Finite-size gap criteria for a qutrit chain with a matrix-product ground state

On an infinite chain with the states |0⟩, |1⟩, |2⟩, Ω has amplitudes ⋯A(s₁)A(s₂)⋯, where
A(0) = [[0,1], [−1,0]]
A(1) = [[1,0], [1,−1]]
A(2) = [[0,1], [1,1]]
In H = Σhᵢ, each h projects 2 adjacent sites on the kernel of their density matrix in Ω. Bound the bulk gap Δ.

All bounds are rounded outwards (lower ones down, upper ones up). The percentage width comes from the printed bounds, as does the percentage after “at least”, which is rounded down.

The entries of A(s₁)A(s₂) give the 2-site states that occur in Ω:
(1,1): −|00⟩ + |01⟩ + |02⟩ + |11⟩ − |20⟩ + |21⟩ + |22⟩
(1,2): −|01⟩ + |02⟩ + |10⟩ + |12⟩ − |21⟩ + |22⟩
(2,1): −|01⟩ + |10⟩ − |12⟩ − |20⟩ + 2|21⟩ + |22⟩
(2,2): −|00⟩ − |02⟩ + |10⟩ + |11⟩ + |20⟩ − |21⟩ + 2|22⟩
They span 4 of 9 dimensions. Products of length 2 span all 2×2 matrices and 3 sites have exactly 4 zero-energy states. So on any longer stretch those differ only by their end indices, and Ω is the infinite chain's only one. The range of h is the orthogonal complement, spanned by these orthogonal vectors (squared norms in brackets):
φ₁ = |00⟩ + |11⟩ (2); φ₂ = |00⟩ + |01⟩ − |11⟩ + |22⟩ (4); φ₃ = |01⟩ + 2|10⟩ − |22⟩ (6)
φ₄ = |02⟩ − |12⟩ + |20⟩ (3); φ₅ = |12⟩ + |20⟩ + |21⟩ (3)

H² is H plus anticommutators, and only those of overlapping terms can be negative. Projectors obey {h₁,h₂} ≥ −c(h₁ + h₂), where c² is the largest eigenvalue x < 1 of h₁h₂. Its distinct blocks with such an x above 0, with the inner products of the unnormalized vectors:
φ₁|0⟩, φ₁|1⟩, φ₂|0⟩, φ₂|1⟩, φ₃|0⟩, φ₃|1⟩, φ₄|2⟩, φ₅|2⟩ against |0⟩φ₁, |1⟩φ₁, |0⟩φ₂, |1⟩φ₂, |0⟩φ₃, |1⟩φ₃, |2⟩φ₄, |2⟩φ₅: [[1,0,1,0,0,2,0,0], [0,1,1,−1,1,0,0,0], [1,0,1,0,2,−2,1,1], [1,−1,0,1,1,0,0,1], [0,2,0,2,2,0,−1,−1], [1,0,−1,2,0,2,0,−1], [0,0,1,−1,−1,1,1,0], [0,0,0,1,0,−1,0,1]]; (144x − 1)²(9x − 1)²(x − 1)⁴ = 0; x = 1/9
φ₁|2⟩, φ₂|2⟩, φ₃|2⟩, φ₄|0⟩, φ₄|1⟩, φ₅|0⟩, φ₅|1⟩ against |2⟩φ₁, |2⟩φ₂, |2⟩φ₃, |0⟩φ₄, |1⟩φ₄, |0⟩φ₅, |1⟩φ₅: [[0,0,0,1,−1,0,1], [0,1,−1,0,1,1,−1], [0,−1,1,−1,2,1,0], [1,1,0,1,−1,1,−1], [0,1,1,0,0,1,−1], [1,1,2,0,1,0,1], [1,0,1,0,0,0,1]]; (144x − 1)(9x − 1)³(x − 1)³ = 0; x = 1/9
So c ≤ 1/3: H² ≥ (1 − 2c)H gives Δ ≥ 1/3.

Finite-size criteria. Let εₘ be the least nonzero level of m consecutive terms. Here ε₅ ≥ 0.5517, so for weights wⱼ the translates of (Σwⱼhⱼ)² sum to at least ε₅(Σwⱼ)²H/5, by Cauchy–Schwarz. That sum counts the products of terms n apart with weight qₙ = Σwⱼwⱼ₊ₙ. Compared with q₁H², it lacks only products of commuting terms, which are ≥ 0, and h² = h bounds its excess.
Knabe's flat weights: w = (1, 1, 1, 1, 1), q = (5, 4, 3, 2, 1), so 4H² + H ≥ (5²/5)·0.5517H, and Δ ≥ 0.439.
Gosset and Mozgunov's j(m + 1 − j): w = (5, 8, 9, 8, 5), q = (259, 224, 154, 80, 25), so 224H² + 35H ≥ (35²/5)·0.5517H, and Δ ≥ 0.447.

The transfer map E(X) = ΣA(s)XA(s)ᵀ is [[1,0,0,2], [1,−1,0,1], [1,0,−1,1], [3,0,0,2]] on X₁₁,X₁₂,X₂₁,X₂₂. From (x + 1)³(x − 4) = 0 its top eigenvalue is λ = 4, with left eigenvector L = diag(1, 1) and right R = [[2,1], [1,3]]. The next in modulus is −1, so the correlation length is 0.721.

Upper bound. Superpose, with phases zˣ = e^(ikx), the states in which site x has B in place of A, where B(0) = e₂₂, B(1) = e₂₁, B(2) = e₂₂ in matrix units eᵢⱼ. A term of H feels only the copies with B under it, and each φ contributes:
φ | N = ⟨φ|BA + zAB⟩ | tr(N†LNR)/‖φ‖²
φ₁ | ze₁₂ − ze₂₁ | 5/2
φ₂ | ze₁₁ + 2ze₁₂ + ze₂₁ + ze₂₂ | 25/4
φ₃ | ze₁₁ − ze₁₂ − 3ze₂₂ | 5
φ₄ | 2ze₁₂ + 2ze₂₂ | 8
φ₅ | ze₁₁ + ze₁₂ + ze₂₁ | 3
The sum 99/4, over λ²tr(LR) = 80, is the energy per site: 99/320 at k = π. Less their component 1/5 along Ω, copies 0,1,2,3 sites apart overlap by 9/25, −9/100, 9/400, −9/1600, and the Fourier sum of all overlaps is the squared norm per site, 3/5. So Δ ≤ 33/64. The single mode Σₓe^(ikx)(Oₓ − ⟨O⟩)Ω with O = |0⟩⟨2| and k = π gives 85/128. Optimizing B on 1, 2, 3, 4, 5 sites (8, 24, 72, 216, 648 parameters, 2 s) gives Δ ≤ 33/64, 0.50571, 0.50566, 0.50565, 0.50565 at k = π.

The lower bounds from each length follow. A semidefinite program also finds a γ for which H² − γH splits into positive m-term pieces and positive distant products, so Δ ≥ γ.
m | largest matrix | εₘ ≥ | Knabe | Gosset–Mozgunov | unknowns in the program | γ | seconds
2 | 14 | 2/3 | 1/3 | 1/3 | 9 | 0.333 | 0.02
3 | 41 | 0.6005 | 0.400 | 0.417 | 144 | 0.489 | 0.05
4 | 122 | 0.5691 | 0.425 | 0.439 | 1521 | 0.50537 | 2
5 | 365 | 0.5517 | 0.439 | 0.447 | – | not run | 0.1

So 0.50537 ≤ Δ ≤ 0.50565, a width of 0.055% of the upper bound. The level ε₅ exceeds Δ by at least 9.1%.

Multiplying A(0) by t and rebuilding h gives these brackets, from γ on 4 terms and B on 4 sites:
t | correlation length | Δ
1/3 | 2.00 | 0.0451 to 0.0458
1/2 | 1.62 | 0.109 to 0.111
1 | 0.721 | 0.505 to 0.506
2 | 1.79 | 0.0947 to 0.0967
3 | 3.48 | 0.00867 to 0.0148